The quantum defect of the 1s ns series around a charge 2 with an inner particle of mass 3 and charge −1

In atomic units and in the continuum, with a fixed centre, H = p₁²/6 + p₂²/2 − 2/r₁ − 2/r₂ + 1/r₁₂. Write its levels with L = 0 and even parity as −6 + εₙ, for n = 1, 2, …, and bound εₙ.

Final and intermediate bounds are rounded outwards (lower ones down, upper ones up), with their coefficients rounded in the safe direction. Gaps come from the printed bounds.

1. Projection. Let P put particle 1 in e^(−6r), at −6. States orthogonal to P lie above −3/2 − 2 = −7/2 even without repulsion. As ⟨r₁²⟩ = 1/12 ≤ 0.289², Pr₁₂P ≤ √(r² + 0.289²)P, with r = r₂. By Cauchy–Schwarz 1/r₁₂ ≥ P(Pr₁₂P)⁻¹P, so the εₙ lie above the s levels of V = −2/r + 1/√(r² + 0.289²).

2. Tangents. With y = r/0.289, the repulsion is 0.289f(y)/r², where f = y²/√(1 + y²). Its slope y(y² + 2)/(1 + y²)^(3/2) rises until y = √2 and then stays above 1, so f lies above its tangents of slope at most 1, whose coefficients are rounded down here. Each gives a Coulomb potential with a 1/r² term, which is solved by lowering ℓ and n by some δ. The rows include the best of six tangents tried.
At y = 5/12, the line 0.712y − 0.137 gives V ≥ −1.288/r − 0.0396/r², δ = 0.5 − √(0.5² − 0.0792) ≤ 0.0868 and ε₁ ≥ −1.288²/(2·0.9132²) ≥ −0.995.
At y = 8/15, the line 0.836y − 0.196 gives V ≥ −1.164/r − 0.0567/r², δ = 0.5 − √(0.5² − 0.1134) ≤ 0.131 and ε₁ ≥ −1.164²/(2·0.869²) ≥ −0.898.
At y = 3/4, the line 0.984y − 0.288 gives V ≥ −1.016/r − 0.0833/r², δ = 0.5 − √(0.5² − 0.1666) ≤ 0.212 and ε₁ ≥ −1.016²/(2·0.788²) ≥ −0.832.
At y² = (√5 − 1)/2, the line y − 0.301 gives V ≥ −1/r − 0.0870/r², δ = 0.5 − √(0.5² − 0.174) ≤ 0.225 and ε₁ ≥ −1²/(2·0.775²) = −800/961 ≥ −0.833.

3. Trial states. The cloud of e^(−6r) has the potential 1/r − (6 + 1/r)e^(−12r) < 1/r. So outer orbitals of charge 1 give εₙ ≤ −1/(2n²), by min–max. For e^(−r) the exponential term takes off a further (1/7)³·(6 + 7) ≥ 0.037, so ε₁ ≤ −1/2 − 0.037 = −0.537.

Result: −0.832 ≤ ε₁ ≤ −0.537. Relative to the fully screened binding energy, 1/2, the gaps are 91.6% (slope 0.712), 72.2% (slope 0.836), 59.0% (slope 0.984) and 59.2% (slope 1). Higher up, with the best of these lines each time:
−0.159 ≤ −1²/(2·1.775²) ≤ ε₂ ≤ −1/8 = −0.125
−0.0650 ≤ −1²/(2·2.775²) ≤ ε₃ ≤ −1/18 ≤ −0.0555
−0.0220 ≤ −1²/(2·4.775²) ≤ ε₅ ≤ −1/50 = −0.02
−0.001279 ≤ −1²/(2·19.775²) ≤ ε₂₀ ≤ −1/800 = −0.00125
Every member's quantum defect lies between 0 and 0.225.